Two protons and two neutrons in the 0f7/2 shell with a quadrupole force: bounds on the lowest I = 10, T = 0 level

Two protons and two neutrons occupy one j = 7/2 orbit, a finite basis of 16 states. In MeV,
H = −n₀ − 0.81 n₁ − 0.47 n₂ − 0.05 n₃ + 0.33 n₄ + 0.52 n₅ + 0.33 n₆ − 0.47 n₇,
where n_J counts the pairs of angular momentum J = 0, …, 7 (isospin 1 for even J, 0 for odd). The pair energies are those of a pure quadrupole–quadrupole attraction, rounded. Bound E, the lowest of the two levels with total spin I = 10 and isospin T = 0.

Bounds are rounded outwards (lower ones down, upper ones up). Gaps and percentages come from the printed numbers.

⟨H⟩ depends only on the mean n_J ≥ 0, so minimizing it under any conditions that every state obeys bounds E from below. There are 4·3/2 = 6 pairs, so E ≥ 6·(−1) = −6. Written as a sum over pairs, T² fixes Y = n₀ + n₂ + n₄ + n₆ at T(T + 1)/2 + 3·4·2/8 = 3. Likewise I² fixes X = 2 n₁ + 6 n₂ + 12 n₃ + 20 n₄ + 30 n₅ + 42 n₆ + 56 n₇ at I(I + 1) + 4·2·j(j + 1) = 110 + 126 = 236. These sum rules give −2.26, at n₀ = 29/21, n₆ = 34/21 and n₇ = 3.

The square of the rank-k multipole operator (k = 2, …, 7) can't be negative. Recoupled into pairs, it is G_k = 4 + 2 Σ R_k(J) n_J ≥ 0, with R_k(J) = −8(−1)^J{7/2 7/2 J; 7/2 7/2 k} (a 6j symbol). The isovector one (k ≥ 1) is G′_k = 12 + 2 (Σ_(J even) − 3 Σ_(J odd)) R_k(J) n_J ≥ 0. The SO(5) quasi-spin Casimir gives n₀ = [(4 − v)(18 − v)/4 + t(t + 1)]/8 at seniority v and reduced isospin t. State counting allows (v, t) = (4, 0), so n₀ = 0.

Of these 14 inequalities the minimum violates two. Each step imposes the violated one that raises the bound most. Bounds come from the unrounded minima.
1. Imposing n₀ ≤ 0 gives E ≥ −1.71, at n₂ = 29/18, n₆ = 25/18 and n₇ = 3. In its place, G′₁ (which was −3.7) would give −1.89.
2. G′₁ = 12 − (126 n₀ − 354 n₁ + 102 n₂ − 234 n₃ + 46 n₄ − 18 n₅ − 42 n₆ + 294 n₇)/63 is −3.68 there. Imposing G′₁ ≥ 0 gives E ≥ −1.48, at n₁ ≈ 0.269, n₂ = 29/24, n₆ = 43/24 and n₇ ≈ 2.73.
Now all 14 hold. The linear program's multipliers give a certificate, in which no term after the first is negative in this sector. Using Σ n_J = 6,
H = −7981/5400 + (941/1350) n₃ + (22/45) n₄ + (623/540) n₅ + (119/300) (−n₀) + (301/4800) G′₁ + (3893/5400) (Y − 3) + (197/10800) (X − 236) ≥ −7981/5400.
Leaving out one group at a time, the linear program falls to −1.89 without seniority and to −1.71 without the G′_k, and can spare the even-rank G_k or the odd-rank G_k.

Trial states in this sector bound E from above. The best I = 10, T = 0 vector in 5 determinants (5 ms), with n_J ≈ 0, 0, 0, 0.48, 1.23, 0.38, 1.77, 2.14, gives E ≤ 0.16. (A state of greatest G₂ does as well, to two decimals.) The best vector's excess of 1.64 MeV over −1.48 comes from the certificate's terms (multiplier times value in the unrounded state), led by (22/45)·1.23 for n₄ (37%), (623/540)·0.376 for n₅ (26%), (941/1350)·0.481 for n₃ (20%) and (301/4800)·4.17 for G′₁ (16%). The other 1% is rounding.

For O of the form a†a†a† (T1) or a†a†a (T2), the three-body terms of O†O + OO† ≥ 0 cancel, which leaves 37 matrix conditions on the n_J, of size ≤ 8. Step 2 violates five, above all T2 at rank 5/2 and isospin 3/2. That one implies 31 n₀ + 79 n₁ + 28 n₂ + 94 n₃ + 28 n₄ + 77 n₅ + 59 n₆ − 82 n₇ ≥ 0, where step 2 has −63, and this cut alone gives −1.22. With all 37, a minimum (uncertified) has n_J ≈ 0, 0.40, 0.83, 0.00, 0.00, 0.25, 2.17, 2.35.
conditions | E ≥ | gap | time
sum rules | −2.26 | 159% | <1 ms
linear program | −1.48 | 108% | <1 ms
+ T1 | −1.48 | 108% | 10 ms
+ T2 | −0.98 | 75% | 40 ms
Gaps to the upper bound are shares of the 1.52 MeV spread of the pair energies. So −0.98 ≤ E ≤ 0.16 MeV, with the lower bound from the T2 row, whose own certificate isn't printed.

For 4 nucleons and I = 10, each isospin has its own value of Y, and so its own two lower bounds and upper bound:
T | levels | linear program | + T1, T2 | E ≤
0 | 2 | −1.48 | −0.98 | 0.16
1 | 1 | −0.60 | −0.48 | 1.07
The best trial state has T = 0, but these figures don't exclude T = 1 as the lowest.